Ground-state conditions on ⟨XX⟩ for the spin-1/2 anisotropic XY model in a field on the frustrated bilayer honeycomb lattice, J = (0.8, 1, 0.2), η = 0.25, h = 2.5

Spins 1/2 with Pauli matrices X, Y, Z sit on the infinite frustrated bilayer honeycomb lattice. Its 2D cell has four sites (A1 to A4), and A4(−1,0) is A4 shifted by (−1,0) cells. Each cell's 14 bonds form three symmetry classes:
class 1, J₁ = 0.8: A1–A4, A1–A4(−1,0), A1–A4(0,−1), A2–A3, A2–A3(1,0), A2–A3(0,1) (in a layer, making separate nets)
class 2, J₂ = 1: A1–A3, A2–A4 (rungs, making dimers)
class 3, J₃ = 0.2: A1–A2, A1–A2(−1,0), A1–A2(0,−1), A3–A4, A3–A4(−1,0), A3–A4(0,−1) (diagonals between the layers, making separate nets)
H = Σ J (XᵢXⱼ + η YᵢYⱼ) − h Σ Zᵢ counts each bond once, with η = 0.25 and h = 2.5. Bound x₃, the mean of ⟨XX⟩ over the class-3 bonds, from both sides, for every periodic state that has the least energy per site, e.

Bounds and ranges are rounded outwards (lower ends down, upper ends up). Widths and percentages come from the printed numbers.

Let x₁, x₂, x₃ be the means of ⟨XX⟩ over each class, y₁, y₂, y₃ those of ⟨YY⟩ over each class and m that of ⟨Z⟩ over the sites. Then e = 1.2 x₁ + 0.5 x₂ + 0.3 x₃ + 0.3 y₁ + 0.125 y₂ + 0.075 y₃ − 2.5 m. A ground state is stationary, ⟨[H, O]⟩ = 0 for any local O. It is also stable, ⟨P†[H, P]⟩ ≥ 0, as no local operator P can lower its energy (Bratteli–Kishimoto–Robinson). Both conditions are linear in the state, so they survive averaging over symmetries.

Call A1 site 0 and its neighbours A4, A4(−1,0), A4(0,−1), A3, A2, A2(−1,0), A2(0,−1) sites 1 to 7. Then
  [H, X₀]/2i = −2.5 Y₀ − 0.2 Z₀Y₁ − 0.2 Z₀Y₂ − 0.2 Z₀Y₃ − 0.25 Z₀Y₄ − 0.05 Z₀Y₅ − 0.05 Z₀Y₆ − 0.05 Z₀Y₇
  [H, Y₀]/2i = 2.5 X₀ + 0.8 Z₀X₁ + 0.8 Z₀X₂ + 0.8 Z₀X₃ + Z₀X₄ + 0.2 Z₀X₅ + 0.2 Z₀X₆ + 0.2 Z₀X₇
For P = aX₀ + ibY₀, stability reads a²(2.5 m − 0.6 y₁ − 0.25 y₂ − 0.15 y₃) + 2ab(−2.5) + b²(2.5 m − 2.4 x₁ − x₂ − 0.6 x₃) ≥ 0 for all real a and b. In particular a = ±b gives 5m − 0.6 y₁ − 0.25 y₂ − 0.15 y₃ − 2.4 x₁ − x₂ − 0.6 x₃ − 5 ≥ 0 and 5m − 0.6 y₁ − 0.25 y₂ − 0.15 y₃ − 2.4 x₁ − x₂ − 0.6 x₃ + 5 ≥ 0.
Stationarity of Y₀X₁, with equivalent strings merged and A1(1,0) as site 8 and A3(1,0) as site 10, is
  0.6 m + 2.5 x₁ − 2.5 y₁ − 0.05 ⟨Y₀Z₁Y₄⟩ − 0.25 ⟨Y₀Z₁Y₅⟩ − 0.4 ⟨Y₀Z₁Y₈⟩ − 0.1 ⟨Y₀Z₁Y₁₀⟩ + 1.6 ⟨Z₀X₁X₂⟩ + ⟨Z₀X₁X₄⟩ + 0.2 ⟨Z₀X₁X₅⟩ + 0.4 ⟨Z₀X₁X₆⟩ = 0.

Any state bounds e from above. These repeat a unit along the given cell vectors, perhaps with commuting or disjoint gates on top, so that interval arithmetic can evaluate them on the infinite lattice.
optimized unit | repeated by | e ≤
four unentangled spins | (1,0) (0,1) | −2.5160
four spins with 14 commuting gates exp(−iθSᶻSᶻ), one a bond, in local axes | (1,0) (0,1) | −2.5756
one 16-site cluster | (2,−2) (1,1) | −2.5626
one 16-site cluster joined by four 4-site gates | (2,0) (0,2) | −2.5787

The matrix ⟨P†Q⟩ over any list of operators is positive semidefinite in every state. A ground state averaged over symmetries keeps its energy, so entries can be equated under translations and 24 point operations, and many vanish or coincide by spin symmetries and time reversal. Optimizing over the remaining entries, or moments, is a semidefinite program, whose dual certificate is verified in interval arithmetic. The list is centred on A1, with 1 included, and reach is the sum of an operator's sites' distances from the centre, in bonds. This positivity uses X, Y, Z to reach 2 (60); H's own bond strings to reach 2 (32); other Pauli strings on bonds to reach 2 (112); products of spins two steps apart to reach 2 (216). Stability uses X, Y, Z to reach 2 (60); bond strings to reach 1 (63). The equations come from those short products O of two listed operators whose commutator needs no new moment. Each row minimizes and maximizes x₃, and also e where no trial energy is assumed.
row | constraints | moments | equations | x₃ | width, of the possible 2 | e | seconds for x₃
1 | positivity, and e at most the unentangled state's | 944 | 0 | −0.177 to 0.433 | 31% | ≥ −2.5860 | 6
2 | positivity, and e at most the best trial state's | 944 | 0 | −0.005 to 0.181 | 9.3% | ≥ −2.5860 | 6
3 | positivity and stationarity, with no trial state | 944 | 23 | −0.620 to 0.681 | 65% | −2.5859 to 2.7889 | 4
4 | row 3, and stability for P on one site | 944 | 23 | −0.054 to 0.243 | 15% | −2.5859 to −2.5097 | 6
5 | row 3, and stability for sums of one-site operators | 1036 | 33 | 0.024 to 0.165 | 7.1% | −2.5859 to −2.5654 | 8
6 | row 5, with bond strings in those sums | 1496 | 87 | 0.040 to 0.097 | 2.9% | −2.5853 to −2.5790 | 14
7 | row 6 without stationarity | 1496 | 0 | 0.034 to 0.116* | 4.1% | −2.5856 to −2.5785 | 15
8 | row 6, and e at most the best trial state's | 1496 | 87 | 0.040 to 0.097 | 2.9% | ≥ −2.5853 | 13
9 | row 8 with longer lists | 3052 | 97 | 0.052 to 0.074 | 1.1% | ≥ −2.5824 | 80

A * marks a valid bound from a solve that stopped short. Row 9 takes X, Y, Z to reach 4 (186); H's own bond strings to reach 4 (92); other Pauli strings on bonds to reach 3 (280) for positivity. The trial energy alone (row 2) leaves a window of 0.186, stability and stationarity alone (row 6) leave 0.057, and together (row 8) they leave 0.057. With no wavefunction at all, the conditions prove e ≤ −2.5790, which beats every trial state here.

The rows' certificates aren't printed. Row 9 gives the best lower bound on e, and row 6 the best upper one. So −2.5824 ≤ e ≤ −2.5790, which is 0.0630 to 0.0664 below the unentangled state's −2.5160. Diagonalizing 16 sites with periods (2,−2) (1,1) gives an uncertified −2.5887, which the lower bound rules out for the infinite lattice.
The result is 0.052 ≤ x₃ ≤ 0.074, from row 9. The unentangled state has 0.203, which is ruled out, and the best trial state has 0.038, which is ruled out. Row 8 also bounds other symmetry-averaged means:
mean | proved range
x₁ | −0.174 to −0.128
x₂ | −0.187 to −0.146
y₁ | 0.104 to 0.114
XX on A1–A1(1,0) (2 steps apart) | 0.025 to 0.099
XX on A1–A3(1,0) (2 steps apart) | −0.079 to 0.002
XX on A1–A4(1,−1) (3 steps apart) | −0.104 to 0.020

At other fields, row 6 needs no trial state to give:
h | x₃ | e | width of e's range, relative to its lower end
1 | −0.758 to 0.879 | −1.5819 to −1.1233 | 29%
1.5 | −0.060 to 0.708 | −1.8028 to −1.6219 | 10%
2 | 0.066 to 0.407 | −2.1384 to −2.0976 | 1.9%
3 | 0.023 to 0.036 | −3.0675 to −3.0658 | 0.055%
3.5 | 0.014 to 0.019 | −3.5570 to −3.5564 | 0.017%
4.5 | 0.004 to 0.006 | −4.5443 to −4.5440 | 0.0066%